Carrying a lower bound's operators from one geometry to the next: 8 electrons in 7 orbitals of acrylamide with its H6–C1–C2–C3 dihedral at 30°

Acrylamide (C₃H₅NO, SMILES C=CC(N)=O, with its heavy atoms numbered from the left), turned about its C1–C2 bond so that the dihedral H6–C1–C2–C3 is 30° (from 0°). Bond lengths in Å: C1–C2 1.32; C2–C3 1.49; C2–H8 1.08. We keep 8 electrons in 7 localized RHF/6-31G orbitals, and freeze the other 30. Filled in the mean field: 1 = σ(C2–C3), 2 = σ(C2–H8), 3 = p(N), 4 = π(C1–C2). Empty: 5 = π*(C1–C2), 6 = σ*(C2–H8), 7 = σ*(C2–C3).

Let a_p and b_p remove an up and a down electron from orbital p, and E_pq = a_p†a_q + b_p†b_q. Then H = Σ h_pq E_pq + ½ Σ (pq|rs) (E_pq E_rs − δ_qr E_ps) is defined by these rounded integrals, with h_pq = h_qp and (pq|rs) = (qp|rs) = (rs|pq). Any others are set to zero. That can drop small repulsion integrals, apart from their mean field, which we add to h. With that and the rounding, this H is only a model of the active space. Energies are in millihartree.
h11 = −3659, h22 = −3355, h33 = −2459, h44 = −2727, h55 = −2407, h66 = −2447, h77 = −2630, h12 = −148, h13 = 5, h14 = −29, h16 = −37, h17 = −184, h23 = −4, h24 = 24, h25 = −8, h26 = −345, h27 = −81, h34 = −65, h35 = −15, h45 = 490, h56 = 46, h57 = −47, h67 = −12
(11|11) = 715, (11|22) = 403, (11|33) = 293, (11|44) = 389, (11|55) = 382, (11|66) = 411, (11|77) = 650, (22|22) = 690, (22|33) = 213, (22|44) = 380, (22|55) = 385, (22|66) = 647, (22|77) = 415, (33|33) = 597, (33|44) = 190, (33|55) = 183, (33|66) = 208, (33|77) = 293, (44|44) = 440, (44|55) = 456, (44|66) = 380, (44|77) = 389, (55|55) = 502, (55|66) = 386, (55|77) = 387, (66|66) = 655, (66|77) = 425, (77|77) = 642
(12|12) = 16, (14|14) = 25, (15|15) = 20, (16|16) = 19, (17|17) = 154, (24|24) = 21, (25|25) = 23, (26|26) = 160, (27|27) = 21, (45|45) = 134, (46|46) = 13, (47|47) = 14, (56|56) = 17, (57|57) = 18, (67|67) = 23
(11|12) = 13, (11|16) = −9, (11|17) = −13, (11|26) = 98, (11|27) = 34, (11|34) = 13, (11|45) = −111, (22|12) = 19, (22|16) = 29, (22|17) = 91, (22|25) = 8, (22|45) = −113, (33|12) = 8, (33|17) = −46, (33|26) = 11, (33|27) = 13, (33|34) = 10, (33|35) = 29, (33|45) = −33, (44|17) = 67, (44|26) = 78, (44|34) = −9, (44|35) = −11, (44|45) = −18, (44|67) = −17, (55|17) = 79, (55|26) = 84, (55|34) = −12, (55|35) = −15, (55|45) = 12, (55|67) = −17, (66|12) = 12, (66|16) = 22, (66|17) = 98, (66|45) = −110, (77|12) = 9, (77|16) = −10, (77|26) = 105, (77|27) = 25, (77|34) = 11, (77|45) = −108
(12|16) = 14, (12|17) = 13, (12|26) = 12, (12|27) = 14, (12|45) = −13, (12|67) = 13, (14|15) = −21, (14|24) = 10, (14|25) = −12, (14|47) = 13, (14|56) = −8, (14|57) = −17, (15|24) = −10, (15|25) = 12, (15|47) = −14, (15|56) = 9, (15|57) = 17, (16|27) = 12, (16|45) = −9, (16|67) = 18, (17|26) = 40, (17|34) = −9, (17|45) = −36, (17|67) = −11, (24|25) = −21, (24|46) = 14, (24|56) = −16, (24|57) = −8, (25|46) = −15, (25|56) = 18, (25|57) = 10, (26|45) = −38, (26|67) = −11, (27|45) = −10, (27|67) = 17, (34|45) = −8, (35|45) = −9, (46|56) = −14, (47|57) = −14

E₀ is the lowest energy of this finite-basis H for 8 electrons with total spin 0. ⟨H⟩ is linear in the moments γ_pq = ⟨E_pq⟩ and Γ(pq|rs) = ⟨E_pq E_rs⟩ − δ_qr γ_ps, the spin-free one- and two-electron reduced density matrices (RDMs). As H is real, we can take the state to be real, with γ_pq = γ_qp and Γ(pq|rs) = Γ(rs|pq) = Γ(qp|sr). Minimizing ⟨H⟩ over all values of the moments that meet a chosen set of necessary conditions is a semidefinite program, and gives a lower bound (the variational 2-RDM method, or bootstrap).

Our operators are the excitations E_pq, the triplet excitations M_pq = √6 b_p†a_q, the singlet pairs S_pq = b_q a_p + b_p a_q, the triplet pairs T_pq = √6 a_q a_p, the hole pairs S† and T†, and c_p = √2 a_p and c†. The square roots only clear fractions. Averaging a state over all directions of its spin leaves γ and Γ unchanged, so we always do so, for trial states too. Then γ and Γ determine the averages of our operators' products. Normal ordering gives
⟨E_pq†E_rs⟩ = δ_pr γ_qs + Γ(qp|rs)
⟨M_pq†M_rs⟩ = 3δ_pr γ_qs − Γ(qp|rs) − 2Γ(qs|rp)
⟨S_pq†S_rs⟩ = Γ(pr|qs) + Γ(ps|qr)
⟨T_pq†T_rs⟩ = Γ(pr|qs) − Γ(ps|qr)
For holes, add 2δ_pq w_rs + 2δ_rs w_pq − δ_ps w_rq − δ_rq w_ps to each Γ(pq|rs), where w = δ − γ.

The N-representability conditions that we impose are:
- Sum rules, two for the number of electrons and one for the total spin: Σ γ_pp = 8, Σ_r Γ(pq|rr) = 7γ_pq and Σ_r Γ(pr|rq) = −2γ_pq.
- Box bounds: 0 ≤ γ_pp ≤ 2, 0 ≤ Γ(pp|qq) ≤ 4, and any other γ is within ±1 and Γ within ±2.
- ⟨A†A⟩ ≥ 0 for each single operator A above.
- The square O†O has ⟨O†O⟩ ≥ 0 for every real combination O of the operators in a chosen basis, so that their moment matrix ⟨A†B⟩ is positive semidefinite. It has a block for each type of operator, and the constant 1 counts as type E. Complete blocks give the P (S, T), Q (S†, T†) and G (E, M) conditions.

This H is small enough to diagonalize, so we do that first. To make a trial state, we take the main kets of the exact lowest state, and optimize and round their amplitudes. This trial state, which we don't normalize, gives an upper bound. In its kets, pq creates the singlet pair a_p†b_q† + a_q†b_p†, and pp creates a_p†b_p†.
ψ = 200|11 22 33 44⟩ − 39|11 22 33 55⟩ − 17|11 33 44 66⟩ − 15|22 33 44 77⟩ − 5|11 24 33 56⟩ − 4|11 22 34 55⟩ + 4|11 33 55 66⟩ − 4|14 22 33 57⟩ − 3|17 26 33 44⟩ + 3|22 33 55 77⟩ + 2|11 22 33 45⟩ + 2|11 22 33 56⟩ − 2|11 22 33 57⟩ + 2|11 24 33 55⟩ − 2|11 33 44 55⟩ − 2|14 22 33 55⟩ − 2|16 27 33 44⟩ − 2|22 33 44 55⟩ + |11 27 33 45⟩ − |11 33 44 77⟩ + |16 22 33 45⟩ + |17 26 33 55⟩ − |22 33 44 66⟩ + |33 44 66 77⟩
Its energy is U ≈ −14669.038, and its correlation energy, counted from its first ket, is 59. The orbitals hold 1.99, 1.98, 2.00, 1.92, 0.08, 0.02 and 0.01 electrons. By the gap we mean U minus the lower bound, and by a gain or loss a rise or fall of the lower bound. We also solve with complete blocks beforehand, and use that bound and E₀ to judge our progress and decide when to stop.

We start from 67 operators, and add 9 by a quick search that, after each solve, takes the candidate with the highest estimated gain per operator. That gives this basis:
Complete blocks: c, c†
Block E: 1, E11, E12, E17, E22, E26, E27, E33, E34, E44, E45, E54, E55, E62, E66, E67, E71, E77
Block M: M11, M16, M17, M21, M22, M26, M27, M33, M35, M44, M45, M54, M55, M62, M66, M71, M77
Block S: S11, S17, S22, S26, S33, S44, S45, S55, S66, S77
Block S†: S11†, S12†, S17†, S22†, S26†, S33†, S44†, S45†, S55†, S66†, S77†
Block T: T17, T26, T45
Block T†: T17†, T26†, T45†
The bound is then −14978.

At each step we look for single operators or small groups that would rule out the current minimizer, and shortlist them, mainly by cheap estimates that use ψ. We try each candidate by solving again, and keep the one that raises the bound most per operator. Those that we show or work through are picked afterwards: the winner, and a sample that favours large gains and violations. Choices are made before rounding, and ties or very near ties are broken arbitrarily. Gains, losses and computed bounds follow from the rounded gaps, so a very small gain or loss shows as zero. Moments, matrix entries, weights and other diagnostics are each rounded from unrounded values, so they can disagree in the last digits, or show as zero when small. Numbers are computed in floating point unless they are called proved. Proved bounds are rounded outwards, and the windows between them come from the printed numbers, as do percentages. By the minimizer we mean the optimal moments, taken near their analytic centre if they aren't unique.

In tables, O combines the new operators, and perhaps some already in the basis, so that its square has a negative average at the minimizer.

Steps 1 to 6, showing only what we keep:
step | gap | add | O | ⟨O†O⟩ | in ψ | gain
1 | 309 | E16 | E16 − E45 | −3.9 | 0.09 | 79
2 | 229.5 | S27† | S27† + 0.6 S55† | −3.5 | 1.4 | 40.5
3 | 189.0 | S16† | S16† + 0.6 S55† | −3.5 | 1.4 | 37.5
4 | 151.5 | M25 | M22 − M25 | −13 | <0.1 | 34.3
5 | 117.2 | T27 | T27 − T45 | −7.9 | 0.05 | 32.0
6 | 85.2 | T16 | T16 − T45 | −7.8 | 0.06 | 32.2

The dual solution is a certificate: it writes ⟨H⟩ as the bound plus nonnegative terms, such as weighted squares. A term's slack is its value in ψ, so the slacks add up to the gap and show where the bound, or ψ, falls short. In a tight certificate, an operator's square can therefore have a large weight only if the operator nearly annihilates ψ. A certificate's split into squares isn't unique, so squares that we quote in different places can come from different splits. If a square averages to −v at the minimizer, forcing it up to zero should raise the bound by about kv²/2, where k is its stiffness. A new operator often gains more than that, since it allows other squares too. One extra solve gives the stiffness of every square: 1/k = gᵀ(∇²Φ)⁻¹g, where g is the gradient of that average with respect to the independent moments, and Φ = −μ Σ log det is the interior-point solver's barrier, summed over the blocks and scalar inequalities, at the central path's point with μ = gap/200. These estimates can be a poor guide, so we leave them out at steps where box bounds account for much of the gap.

Step 7. The gap is 53.0. We try 30 candidates, and show 12.
Slack in each block or other part of the certificate, leaving out any that rounds to zero: box bounds 8, E 14, M 13, S 1, S† 8, c 4, c† 5.
Terms with most slack, taking at most one from each block: the square of M26 + 0.84 M17 + 0.78 M21 + 0.76 M11 + … with weight 42 has 10; the square of E34 − 0.93 E17 − 0.85 E26 + 2.86 + … with weight 70 has 9; 4.0(2 − Γ(14|25)) has 8.
(a) The minimizer has Γ(35|44) = 0.46 (0.00 in ψ; coefficient −22 in ⟨H⟩, counting every term with this moment) and γ35 = −0.15 (0.00 in ψ; coefficient −30 in ⟨H⟩). For A = S34† and B = S45†,
⟨A†A⟩ = 2 − γ33 − γ44 + Γ(33|44) + Γ(34|43) = 0.04
⟨A†B⟩ = −γ35 + Γ(34|45) + Γ(35|44) = 0.38, ⟨B†B⟩ = 2 − γ44 − γ55 + Γ(44|55) + Γ(45|54) = 0.00
So O = A − B has ⟨O†O⟩ = −0.72, against 0.006 in ψ.
Adding S34† would give the enlarged matrix the lowest eigenvalue −0.43, whose eigenvector's square has stiffness 14, which suggests a gain of 1.3. It gains 10.4.
(b) The minimizer has Γ(15|24) = −2.00 (0.00 in ψ; coefficient −20 in ⟨H⟩), γ11 = 1.97, γ55 = 0.15, Γ(11|44) = 3.69, Γ(14|25) = 2, Γ(14|41) = −1.84, Γ(22|55) = 0.23 and Γ(25|52) = −0.11. For O = M25 − 0.9 M41,
⟨O†O⟩ = [3γ55 − 2Γ(22|55) − Γ(25|52)] + 0.81[3γ11 − 2Γ(11|44) − Γ(14|41)] + 1.8[Γ(14|25) + 2Γ(15|24)] = 0.10 + 0.30 − 3.60 = −3.20, against 0.19 in ψ.
Adding M41 would give eigenvalue −1.8 and stiffness 3.4, so we expect 5.5. It gains 7.1.
(c) The minimizer has Γ(35|44) = 0.46 (0.00 in ψ; coefficient −22 in ⟨H⟩), γ35 = −0.15 (0.00 in ψ; coefficient −30 in ⟨H⟩), γ33 = 1.98, Γ(33|44) = 3.72, Γ(34|43) = −1.83, Γ(34|45) = −0.22, Γ(44|55) = 0.05 and Γ(45|54) = −0.03. For O = M43 + M45,
⟨O†O⟩ = [3γ33 − 2Γ(33|44) − Γ(34|43)] + [3γ55 − 2Γ(44|55) − Γ(45|54)] + 2[3γ35 − Γ(34|45) − 2Γ(35|44)] = 0.33 + 0.38 − 2.30 = −1.59, against 0.47 in ψ.
Adding M43 would give eigenvalue −1.0 and stiffness 1.2, so we expect 0.6. It gains 9.2.
Gains from other candidates: E25 and E41 → 7.7; E35 → 9.6; E43 → 8.1; M15 and M42 → 7.5; M34 → 6.8; S15† and S24† → 2.6; S35† → 9.0; T12 → 6.9; T12† → 8.0.
We keep S34†, which puts a singlet pair into p(N) and π(C1–C2). Since S34† puts an electron into the nearly full p(N), it nearly annihilates ψ, and its square averages to only 0.0015 there. The new certificate has S34† in the square of S34† − 0.75 S44† − 0.48 S45† + 0.25 S33† + …, with weight 30.

Step 8. The gap is 42.6. We try 31 candidates, and show 9.
(a) The minimizer has Γ(14|25) = 2 (0.00 in ψ; coefficient −24 in ⟨H⟩) and Γ(15|24) = −2.00 (0.00 in ψ; coefficient −20 in ⟨H⟩). For A = T12† and B = T45†,
⟨A†A⟩ = 6 − 3γ11 − 3γ22 + Γ(11|22) − Γ(12|21) = 0.03
⟨A†B⟩ = Γ(14|25) − Γ(15|24) = 4.00, ⟨B†B⟩ = 6 − 3γ44 − 3γ55 + Γ(44|55) − Γ(45|54) = 0.00
So O = A − B has ⟨O†O⟩ = −8.0, against 0.01 in ψ.
Adding T12† would give eigenvalue −4.0 and stiffness 10, so we expect 80, except that a gain can't exceed the gap. It gains 8.0.
(b) The minimizer has Γ(14|25) = 2 (0.00 in ψ; coefficient −24 in ⟨H⟩), Γ(15|24) = −2.00 (0.00 in ψ; coefficient −20 in ⟨H⟩), Γ(11|22) = 3.88, Γ(12|21) = −1.94, Γ(44|55) = 0.02 and Γ(45|54) = −0.01. For O = T45 − 0.5 T12,
⟨O†O⟩ = [Γ(44|55) − Γ(45|54)] + 0.25[Γ(11|22) − Γ(12|21)] − [Γ(14|25) − Γ(15|24)] = 0.03 + 1.46 − 4.00 = −2.51, against 1.5 in ψ.
Adding T12 would give eigenvalue −2.0 and stiffness 15, so we expect 30. It gains 7.3.
(c) The minimizer has γ11 = 1.97, γ55 = 0.12, Γ(14|41) = −1.88 and Γ(25|52) = −0.08. For O = E25 − E41,
⟨O†O⟩ = [γ55 + Γ(25|52)] + [γ11 + Γ(14|41)] − 2Γ(14|25) = 0.04 + 0.09 − 4.00 = −3.87, against 0.08 in ψ.
Adding E25 and E41 would give eigenvalue −1.9 and stiffness 17, so we expect 31. They gain 7.7, though neither helps alone.
Gains from other candidates: E15 and E42 → 7.8; E76 → 3.0; M41 → 7.2; S27 → 0.3; S15† and S24† → 2.9; T15† and T24† → 2.4.
We keep T12†, which puts a triplet pair into σ(C2–C3) and σ(C2–H8). Since T12† puts an electron into the nearly full σ(C2–C3), it nearly annihilates ψ, and its square averages to only 0.0004 there. The new certificate has T12† in the square of T45† + 0.52 T17† − 0.2 T12† + …, with weight 5.0.

Steps 9 to 16, showing only what we keep:
step | gap | add | O | ⟨O†O⟩ | in ψ | gain
9 | 34.6 | M12 | M12 + 0.8 M45 | −0.69 | 0.19 | 4.9
10 | 29.71 | E21 | E45 − 0.9 E21 + 0.2 E54 | −0.074 | 0.019 | 3.54
11 | 26.17 | E76 | E17 − E76 | −0.080 | 0.031 | 1.76
12 | 24.41 | E43 | E17 − 0.6 E43 | −0.050 | 0.042 | 1.29
13 | 23.12 | S27 | S27 + 0.6 S55 | −0.17 | 0.068 | 0.95
14 | 22.17 | S16 | S16 + S55 + 0.2 S44 | −0.25 | 0.023 | 0.59
15 | 21.58 | M53 | M45 − 0.23 M54 + 0.05 M62 + 0.04 M53 + 0.04 M71 | −0.0093 | 0.020 | 0.53
16 | 21.05 | S12 | S55 − 0.5 S66 − 0.5 S77 + 0.2 S44 + 0.1 S12 | −0.023 | 0.034 | 0.49

Step 17. The gap is 20.56. We try 29 candidates, and show 6.
Slack by part: E 5.2, M 4.6, S 1.8, S† 1.9, T 0.4, T† 0.5, c 3.9, c† 2.3.
The off-diagonal moments that lower the minimizer's energy most, relative to ψ, are Γ(26|26) = −0.22 (−0.17 in ψ; coefficient 160 in ⟨H⟩), Γ(45|45) = −0.43 (−0.37 in ψ; coefficient 134 in ⟨H⟩), Γ(17|17) = −0.19 (−0.15 in ψ; coefficient 154 in ⟨H⟩) and γ56 = −0.05 (0.00 in ψ; coefficient 92 in ⟨H⟩).
Gains from some candidates: E61 → 0.31; E72 → 0.31; M24 → 0.00; M61 → 0.25; T46 → 0.00; T16† → 0.01.
A larger group can help where its members can't. So when progress is slow, we may also add many of a block's operators at once, and repeatedly drop those that the certificate needs least. Of the groups along the way that are small enough for one step (never over 14) and keep over 15% of the gain that the pruning starts with, we take the one that gains most per operator. Blocks that are hardly violated or lack fewer than four operators are left out. A dash means that the operators added gain too little to be worth pruning, or that pruning left no such group.
block | lowest eigenvalue if complete | missing operators | gain from all | group left by pruning | its gain | per operator
E | −0.14 | 28 | 12.45 | E56, E57, E65, E75 | 4.62 | 1.16
M | −0.17 | 29 | 8.83 | M56, M57, M65, M75 | 3.88 | 0.97
S | −0.071 | 15 | 2.89 | S15, S24, S25, S34, S35, S36, S37, S46, S47, S56, S57, S67 | 2.39 | 0.20
S† | −0.077 | 14 | 2.95 | S13†, S14†, S15†, S23†, S24†, S25†, S36†, S37†, S46†, S47†, S56†, S57† | 2.56 | 0.21
T | −0.17 | 16 | 0.70 | – | – | –
T† | −0.11 | 17 | 1.62 | T13†, T16†, T23†, T27†, T35†, T36†, T37† | 0.24 | 0.034
We keep E56, E57, E65 and E75.

With 20 operators added, the gap is 15.94. We stop here, and accept this gap against the 6.31 that complete blocks would leave. We try removing each operator in turn, and drop 17 that add little. We keep these, with a gap of 16.40:
Block E: 1, E11, E12, E16, E17, E21, E22, E26, E27, E34, E43, E44, E45, E54, E55, E56, E57, E62, E65, E66, E67, E71, E75, E76, E77
Block M: M11, M12, M16, M17, M21, M22, M25, M26, M27, M35, M44, M45, M53, M54, M55, M62, M66, M71, M77
Block S: S11, S16, S17, S22, S26, S27, S44, S45, S55, S66, S77
Block S†: S11†, S12†, S16†, S17†, S22†, S26†, S27†, S34†, S44†, S45†, S55†, S66†, S77†
Block T: T16, T17, T26, T27, T45
Block T†: T12†, T45†
Block c†: c1†, c2†, c3†, c4†

The sum-of-squares certificate for the conditions that we chose, rounded to rational numbers and verified in exact arithmetic, proves E₀ ≥ −14685.45. These are some of its main squares:
weight | operator | slack
386 | E17 + 0.32 E66 + 0.3 E22 − 1.5 + … | 0.8
331 | E26 + 0.17 E77 + 0.16 E11 − 0.5 + … | 0.6
214 | E22 + 0.98 E66 + 0.3 E12 − 2.23 + … | 0.7
63 | M45 − 0.39 M55 − 0.2 M54 − 0.2 M44 + … | 1.0
The sum E22 + E66 counts the electrons in σ(C2–H8) and σ*(C2–H8) together, and that number fluctuates much less than its parts: its variance is 0.0011 in ψ, against 0.032 for E66 alone.
The sum E11 + E77 counts the electrons in σ(C2–C3) and σ*(C2–C3) together, and that number fluctuates much less than its parts: its variance is 0.0011 in ψ, against 0.025 for E77 alone.
The sum E22 + E66 counts the electrons in σ(C2–H8) and σ*(C2–H8) together, and that number fluctuates much less than its parts: its variance is 0.0011 in ψ, against 0.032 for E22 alone.

With the trial state, we have proved −14685.45 ≤ E₀ ≤ −14669.03, a window of 16.42, or 28% of ψ's correlation energy. Our earlier diagonalization gave E₀ ≈ −14670.14, so the lower bound is off by 15.31 and the upper by 1.11.

The next geometry: 8 electrons in 7 orbitals of acrylamide with its H6–C1–C2–C3 dihedral at 80°. We number each geometry's orbitals to match the last as well as we can, by their names, integrals and mean-field density, and carry each operator over by those numbers. H now has these integrals:
h11 = −3654, h22 = −3350, h33 = −2464, h44 = −2746, h55 = −2380, h66 = −2460, h77 = −2646, h12 = −136, h13 = 13, h14 = −71, h15 = 23, h16 = −43, h17 = −176, h23 = −11, h24 = 58, h25 = −26, h26 = −340, h27 = −79, h34 = −85, h35 = −30, h45 = 478, h46 = 10, h56 = 100, h57 = −119, h67 = −1
(11|11) = 707, (11|22) = 404, (11|33) = 291, (11|44) = 403, (11|55) = 371, (11|66) = 409, (11|77) = 646, (22|22) = 680, (22|33) = 214, (22|44) = 388, (22|55) = 371, (22|66) = 641, (22|77) = 412, (33|33) = 601, (33|44) = 198, (33|55) = 180, (33|66) = 208, (33|77) = 293, (44|44) = 432, (44|55) = 443, (44|66) = 385, (44|77) = 399, (55|55) = 501, (55|66) = 371, (55|77) = 372, (66|66) = 653, (66|77) = 419, (77|77) = 639
(12|12) = 16, (14|14) = 29, (15|15) = 20, (16|16) = 18, (17|17) = 155, (24|24) = 24, (25|25) = 21, (26|26) = 160, (27|27) = 20, (45|45) = 126, (46|46) = 15, (47|47) = 16, (56|56) = 14, (57|57) = 15, (67|67) = 21
(11|12) = 13, (11|15) = −23, (11|17) = −11, (11|26) = 96, (11|27) = 32, (11|34) = 14, (11|45) = −107, (22|12) = 21, (22|16) = 27, (22|17) = 90, (22|25) = 26, (22|45) = −106, (22|56) = 10, (33|17) = −46, (33|26) = 11, (33|27) = 13, (33|34) = 11, (33|35) = 30, (33|45) = −33, (44|17) = 63, (44|26) = 77, (44|45) = −29, (44|67) = −14, (55|17) = 72, (55|26) = 77, (55|34) = −15, (55|35) = −16, (55|45) = 28, (55|56) = 11, (55|67) = −16, (66|12) = 14, (66|16) = 21, (66|17) = 97, (66|24) = −10, (66|25) = 23, (66|26) = −10, (66|45) = −104, (66|56) = 11, (77|15) = −18, (77|17) = −11, (77|26) = 102, (77|27) = 25, (77|34) = 12, (77|45) = −103, (77|56) = 12
(12|16) = 14, (12|17) = 12, (12|26) = 10, (12|27) = 14, (12|45) = −13, (12|67) = 13, (14|15) = −22, (14|24) = 11, (14|25) = −12, (14|47) = 13, (14|57) = −16, (15|24) = −11, (15|25) = 10, (15|47) = −12, (15|57) = 15, (16|27) = 12, (16|67) = 17, (17|26) = 38, (17|34) = −12, (17|45) = −33, (24|25) = −21, (24|26) = 10, (24|46) = 15, (24|56) = −14, (25|46) = −13, (25|56) = 15, (26|45) = −35, (26|67) = −10, (27|45) = −10, (27|67) = 17, (35|45) = −11, (46|56) = −13, (47|57) = −13

As before, we first diagonalize H, solve with complete blocks, and make a trial state:
ψ = 100|11 22 33 44⟩ − 27|11 22 33 55⟩ − 9|11 33 44 66⟩ − 8|22 33 44 77⟩ + 4|11 22 33 45⟩ + 4|11 22 33 56⟩ − 4|11 22 33 57⟩ − 4|11 22 34 55⟩ + 3|11 24 33 55⟩ − 3|11 24 33 56⟩ − 3|14 22 33 55⟩ + 2|11 33 55 66⟩ − 2|14 22 33 57⟩ + 2|22 33 55 77⟩ − |11 22 33 66⟩ + |11 22 33 67⟩ − |11 22 33 77⟩ + |11 22 34 56⟩ − |11 22 34 57⟩ + |11 25 33 44⟩ − |11 25 33 47⟩ − |11 33 44 55⟩ + |11 33 44 56⟩ + |12 33 44 67⟩ + |14 22 33 56⟩ − |14 22 33 77⟩ − |15 22 33 44⟩ − |17 26 33 44⟩ − |22 33 44 55⟩ + |33 44 66 77⟩
Its energy is U ≈ −14622.594, and its correlation energy, counted from its first ket, is 69. The orbitals hold 1.98, 1.98, 2.00, 1.84, 0.16, 0.02 and 0.02 electrons.

With the same 79 operators, the bound is −14979 and the gap is 356. This is what removing some of them would lose, for the last H and for this one:
operator | loss before | loss now
E12 | 1.64 | 5
E66 | 455 | 742
M12 | 4.89 | 7
M44 | 148.1 | 154
S11 | 0.80 | 2
S55 | 5.50 | 8
S66† | 1.58 | 0
S77† | 1.28 | 0
T16 | 32.0 | 0

Step 1. The gap is 356. We try 29 candidates, and show 8.
Slack by part: box bounds 285, E 44, M 14, S 3, S† 3, c† 7.
Terms with most slack: 46(2 − Γ(11|15)) has 93; 36(2 − Γ(15|77)) has 72.
Off the diagonal, the energy is lowered most by Γ(11|15) = 2 (−0.02 in ψ; coefficient −46 in ⟨H⟩), Γ(15|77) = 2 (0.00 in ψ; coefficient −36 in ⟨H⟩), Γ(24|66) = 2 (−0.01 in ψ; coefficient −20 in ⟨H⟩) and Γ(24|26) = −2 (0.00 in ψ; coefficient 20 in ⟨H⟩).
add | O | ⟨O†O⟩ | in ψ | gain
E15 | E15 − E77 | −3.9 | 0.04 | 181
E51 | E51 − 0.9 E77 + 0.8 E55 | −5.5 | 2.0 | 154
M15 | M11 + M15 | −16 | <0.1 | 179
M42 | M26 − 0.9 M42 | −10 | 0.4 | 37
S56 | S16 + S56 | −3.5 | 0.04 | 3
S57 | S17 − S57 | −3.9 | 0.02 | 71
S15† | S11† − S15† | −11 | <0.1 | 110
T57 | T17 − T57 | −3.9 | 0.02 | 72
We keep E15, which moves an electron from π*(C1–C2) to σ(C2–C3). The new certificate has E15 in the square of E11 − 0.93 E15 + 0.78 E77 − 1.98 + …, with weight 25, and its cross terms with E15 supply all of the coefficient −46 of Γ(11|15) in ⟨H⟩.

Step 2. The gap is 174.5. We try 30 candidates, and show 6.
Off the diagonal, the energy is lowered most by Γ(24|66) = 2 (−0.01 in ψ; coefficient −20 in ⟨H⟩), Γ(24|26) = −2 (0.00 in ψ; coefficient 20 in ⟨H⟩) and Γ(24|62) = −2 (0.00 in ψ; coefficient 20 in ⟨H⟩).
add | O | ⟨O†O⟩ | in ψ | gain
E24 | E24 + E26 | −3.9 | 0.04 | 110.1
E42 | E26 + 0.9 E42 | −3.2 | 0.15 | 106.0
M42 | M26 − 0.9 M42 | −10 | 0.4 | 37.0
M46 | M26 + M46 | −8.2 | 0.09 | 38.2
S46 | S46 + 0.6 S22 | −3.4 | 1.4 | 35.0
T24†, T26† | T24† − T26† | −3.6 | 0.02 | 0.0
We keep E24, which moves an electron from π(C1–C2) to σ(C2–H8). The new certificate has E24 in the square of E24 + 0.3 E26 + 0.3 E62 − 0.3 E66 + …, with weight 33, and its cross terms with E24 supply all of the coefficient −20 of Γ(24|66) in ⟨H⟩.

Step 3. The gap is 64.4. We try 29 candidates, and show 6.
Slack by part: E 37, M 12, S 4, S† 4, c† 7.
Off the diagonal, the energy is lowered most by γ56 = −0.24 (−0.03 in ψ; coefficient 200 in ⟨H⟩), γ57 = 0.20 (0.03 in ψ; coefficient −238 in ⟨H⟩), γ24 = −0.22 (−0.02 in ψ; coefficient 116 in ⟨H⟩) and γ14 = 0.17 (0.02 in ψ; coefficient −142 in ⟨H⟩).
add | lowest eigenvector of the enlarged matrix | eigenvalue −v | eigenvector's square in ψ | k | kv²/2 | gain
E42 | 0.7 E26 + 0.6 E42 + 0.2 E45 + 0.2 E44 + … | −0.45 | 0.088 | 120 | 12 | 11.1
M24 | 0.7 M24 − 0.4 M44 + 0.3 M55 + 0.2 M77 + … | −1.4 | 0.17 | 0.24 | 0.2 | 10.9
M42 | 0.6 M42 − 0.6 M26 − 0.3 M22 + 0.2 M55 + … | −1.5 | 0.21 | 0.58 | 0.7 | 9.7
M46 | 0.7 M46 + 0.5 M66 − 0.3 M44 + 0.3 M16 + … | −0.67 | 0.021 | 0.025 | <0.1 | 0.0
S46† | 0.7 S22† + 0.6 S46† − 0.3 S26† + 0.1 S44† + … | −0.94 | 0.069 | 0.80 | 0.4 | 4.7
T25 | 0.6 T26 + 0.5 T25 − 0.5 T27 + 0.3 T45 + … | −0.23 | 0.060 | 55 | 1.5 | 2.9
We keep E42, which moves an electron from σ(C2–H8) to π(C1–C2). The new certificate has E42 in the square of E66 + 0.75 E22 − 0.36 E26 − 0.25 E42 − 1.75 + …, with weight 111, and its cross terms with E42 supply all of the coefficient 20 of Γ(24|26) in ⟨H⟩.

Step 4. The gap is 53.3. We try 30 candidates.
As a check, we then solve for each operator not yet in block M, with these gains: M13 → 0.0; M14 → 0.0; M15 → 1.1; M23 → 0.0; M24 → 5.3; M31 → 0.0; M32 → 0.2; M33 → 0.0; M34 → 1.1; M36 → 0.0; M37 → 0.0; M41 → 0.0; M42 → 4.3; M43 → 0.5; M46 → 0.0; M47 → 0.0; M51 → 0.6; M52 → 0.4; M56 → 8.0; M57 → 7.6; M61 → 0.8; M63 → 0.0; M64 → 0.0; M65 → 7.9; M67 → 0.4; M72 → 1.5; M73 → 0.0; M74 → 0.0; M75 → 6.9; M76 → 0.2.
The best of these is also the best of our candidates. We keep M56, which moves an electron from σ*(C2–H8) to π*(C1–C2) and flips its spin.

Steps 5 to 10, showing only what we keep:
step | gap | add | O | ⟨O†O⟩ | in ψ | gain
5 | 45.3 | M75 | M77 − 0.4 M75 | −0.20 | 0.035 | 5.4
6 | 39.9 | M65 | M45 + M66 + 0.7 M65 − 0.3 M54 | −0.56 | 0.18 | 4.1
7 | 35.8 | M57 | M35 + 0.9 M57 | −0.73 | 0.043 | 2.7
8 | 33.1 | S12 | S77 + 0.8 S66 − 0.2 S12 + 0.13 S11 + 0.1 S22 | −0.053 | 0.095 | 1.6
9 | 31.5 | E25 | E25 − E27 − 0.3 E45 | −0.047 | 0.0053 | 1.5
10 | 30.0 | E52 | E26 + 0.9 E17 + 0.15 E62 − 0.1 E52 − 0.1 E54 + 0.1 E71 | −0.015 | 0.024 | 1.3

With 10 operators added, the gap is 28.72. We stop here to keep the program small. We try removing each operator in turn, and drop 15 that add little. We keep these, with a gap of 30.9:
Block E: all but E13, E14, E23, E31, E32, E33, E35, E36, E37, E41, E46, E47, E51, E53, E61, E63, E64, E72, E73 and E74
Block M: M11, M12, M17, M21, M22, M25, M26, M35, M44, M45, M54, M55, M56, M57, M62, M65, M66, M71, M75, M77
Block S: S11, S12, S22, S44, S45, S66, S77
Block S†: S11†, S12†, S17†, S22†, S26†, S34†, S44†, S45†, S55†, S66†, S77†
Block T: T17, T45
Block c†: c1†, c2†, c3†, c4†

The sum-of-squares certificate for the conditions that we chose, rounded to rational numbers and verified in exact arithmetic, proves E₀ ≥ −14653.6. These are some of its main squares:
weight | operator | slack
313 | E66 + 0.96 E22 + 0.41 E17 − 2.82 + … | 1.3
309 | E26 + 0.26 E77 + 0.26 E11 − 0.94 + … | 1.3
220 | E17 + 0.27 E55 + 0.24 E44 − 0.49 + … | 0.9
205 | E77 + 0.92 E11 − 0.19 E75 − 1.95 + … | 1.0
The sum E22 + E66 counts the electrons in σ(C2–H8) and σ*(C2–H8) together, and that number fluctuates much less than its parts: its variance is 0.0068 in ψ, against 0.039 for E66 alone.

With the trial state, we have proved −14653.6 ≤ E₀ ≤ −14622.5, a window of 31.1, or 45% of ψ's correlation energy. Our earlier diagonalization gave E₀ ≈ −14625.6, so the lower bound is off by 28.0 and the upper by 3.1.

Here is a summary, with the gap that each H has if we give it the final basis, or complete blocks:
H6–C1–C2–C3 in degrees | gap at first | added | dropped | kept | gap then | with the final basis | with complete blocks
30 | 309 | 20 | 17 | 79 | 16.40 | 79.5 | 6.31
80 | 356 | 10 | 15 | 74 | 30.9 | 30.9 | 8.08